The 5dδ level of LiH³⁺ at R = 5 bohr

An electron in ℝ³ has H = −½Δ − 3/r_A − 1/r_B in atomic units, with A and B fixed 5 apart. In ξ = (r_A+r_B)/5 and η = (r_B−r_A)/5, 5dδ has axial angular momentum m = 2, 2 nodes in ξ and no node in η. We enclose the 5dδ eigenvalue E.

Bounds are rounded outwards (lower ones down, upper ones up). Gaps and percentages come from the printed numbers, unless stated otherwise.

At R = 0 the level is the 5d state of charge 4, at −8/25. At large R, 5dδ becomes A's n = 5 parabolic state with n₁ = 2, n₂ = 0, at −9/50.

With E = −(2/25)p², 2r_Ar_B(H−E) splits into
X = −∂(ξ²−1)∂ + 4/(ξ²−1) + p²(ξ²−1) − 20ξ on ξ > 1 and Y = −∂(1−η²)∂ + 4/(1−η²) + p²(1−η²) − 10η on |η| < 1.
Let α be X's third eigenvalue, and β Y's lowest. Both grow with p, and they cancel at the p of 5dδ. So any p and λ with α ≥ λ ≥ −β prove E ≥ −(2/25)p², and the reverse inequalities prove the reverse.

For a lower bound take p = 1.85 and λ = −6.3, and put ν = 20/2p = 200/37 and x = 3.7(ξ−1). Expand in Laguerre functions, f = x e^(−x/2) Σ cₖLₖ⁽²⁾(x), whose squared norms go as the binomials C(k+2,2). X is the diagonal 7.4(k+3/2) − ν(ν−1) − 20, plus D†D with D = x d/dx + x/2 − 163/37, minus 7.4/(x+7.4). D†D is a sum of squares that link neighbouring k. The last term is −1 plus more squares, since f²x/(x+7.4) is the minimum of (f−d)² + xd²/7.4 over a second series d with coefficients dₖ. Dropping the squares that reach k ≥ 4 can only lower X + 6.3. It leaves a diagonal tail ≥ 2.18 and this form, exact in the proof and rounded here:
−27.41c₀² − 60.04c₁² − 75.68c₂² − 52.13c₃² + (3.405c₀ + 3c₁)² + 3(2.405c₁ + 4c₂)² + 6(1.405c₂ + 5c₃)² + (c₀ − d₀)² + 3(c₁ − d₁)² + 6(c₂ − d₂)² + 10(c₃ − d₃)² + 0.4054(d₀ − d₁)² + 1.622(d₁ − d₂)² + 4.054(d₂ − d₃)².
Gaussian elimination, here and below on the exact form, gives the pivots 1.41 (d₀), −15.5 (c₀), 4.92 (d₁), −26.0 (c₁), 11.2 (d₂), 17.6 (c₂), 12.2 (d₃), 5.64 (c₃). Each negative one counts an eigenvalue under λ, and with 2 negative pivots, α ≥ −6.3.

On series Σ (2l+1)uₗPₗ⁽²⁾(η) of associated Legendre functions, Y − 6.3 has the form Σ C(l+2,4)[(2l+1)(l²+l−16.3)uₗ² + 10(l+3)(uₗ−uₗ₊₁)² + 3.4225(l+3)(l+4)(uₗ−uₗ₊₂)²/(2l+3)]. Dropping the squares that reach l ≥ 6 leaves a tail ≥ 25.7 and this symmetric 4×4 band matrix:
l | diagonal | to l+1 | to l+2 | pivot
2 | 13.17 | −50 | −14.67 | 13.2
3 | 279.4 | −300 | −79.86 | 89.5
4 | 1864 | −1050 | – | 434
5 | 6404 | – | – | 2027
With no negative pivot, β ≥ 6.3 and E ≥ −(2/25)(1.85)² ≥ −0.2738.

For an upper bound keep every square, but set the coefficients with k ≥ 4 or l ≥ 6 to zero, which can only raise α and β. At p = 1.84, λ = −6.47 and ν = 125/23, X + 6.47 gives
−27.59c₀² − 60.70c₁² − 77.23c₂² − 55.12c₃² + (3.435c₀ + 3c₁)² + 3(2.435c₁ + 4c₂)² + 6(1.435c₂ + 5c₃)² + 10(0.4348c₃)² + (c₀ − d₀)² + 3(c₁ − d₁)² + 6(c₂ − d₂)² + 10(c₃ − d₃)² + 0.4076(d₀ − d₁)² + 1.630(d₁ − d₂)² + 4.076(d₂ − d₃)² + 8.152d₃²,
with pivots 1.41 (d₀), −15.5 (c₀), 4.93 (d₁), −26.1 (c₁), 11.2 (d₂), 17.2 (c₂), 20.3 (d₃), −1.63 (c₃), so α < −6.47. Y − 6.47 gives Σ C(l+2,4)[(2l+1)(l²+l−16.47)uₗ² + 10(l+3)(uₗ−uₗ₊₁)² + 3.3856(l+3)(l+4)(uₗ−uₗ₊₂)²/(2l+3)], which is about −4053 at (u₂, u₃, u₄, u₅) = (200, 47, 9, 1). So β < 6.47 and E < −0.2708.

Keeping N Laguerre and L Legendre terms, and tuning p, gives these bounds on E. The spreads are the distances between the two bounds on α, and on β, at the true p.
N | L | α spread | β spread | lower | upper | gap/(−E) | time
0 | 0 | – | – | −0.533 | none | – | 6 ms
4 | 2 | 0.03 | 6 | −0.333 | −0.266 | 25% | 8 ms
4 | 4 | 0.03 | 0.1 | −0.2726 | −0.2712 | 0.52% | 8 ms
5 | 6 | 0.0004 | 0.0002 | −0.2714617 | −0.2714567 | 0.0018% | 8 ms
6 | 8 | 1×10⁻⁵ | 1×10⁻⁷ | −0.27145876 | −0.27145863 | 4.8×10⁻⁵% | 8 ms
8 | 8 | 9×10⁻⁸ | 1×10⁻⁷ | −0.2714587033 | −0.2714587016 | 6.3×10⁻⁷% | 9 ms
The first row, with no squares, solves 14p + 10/p − 100/p² = 25. With long cuts but one whole group of squares omitted, the bound is −0.372 without D†D (37% too low), −0.346 without 10(1−η) (27% too low), −0.297 without p²(1−η²) (9.4% too low) and −0.2747 without the differences of the dₖ (1.2% too low).

Uncertified, the eigenfunctions of X and Y for 5dδ have ⟨ξ⟩ = 2.654, ⟨ξ²⟩ = 9.383, ⟨η⟩ = 0.419 and ⟨η²⟩ = 0.267. So ⟨1/r_A⟩ = (2/5)(2.654 + 0.419)/(9.383 − 0.267) = 0.135, ⟨1/r_B⟩ = (2/5)(2.654 − 0.419)/(9.383 − 0.267) = 0.0981. Their unrounded values give ⟨−½Δ⟩ = 0.231 and, by the virial theorem, dE/dR = 0.0081.

Stretching LiH³⁺ in 5dδ, cuts that reach a gap of 0.01% before rounding give:
R | p | N | L | E
2.5 | 0.96 | 6 | 5 | [−0.29621, −0.29620]
5 | 1.8 | 5 | 6 | [−0.27147, −0.27145]
8 | 2.8 | 5 | 7 | [−0.25216, −0.25215]
12 | 4.1 | 5 | 8 | [−0.23624, −0.23622]
20 | 6.6 | 5 | 10 | [−0.21899, −0.21897]
40 | 13 | 5 | 14 | [−0.20202, −0.20200]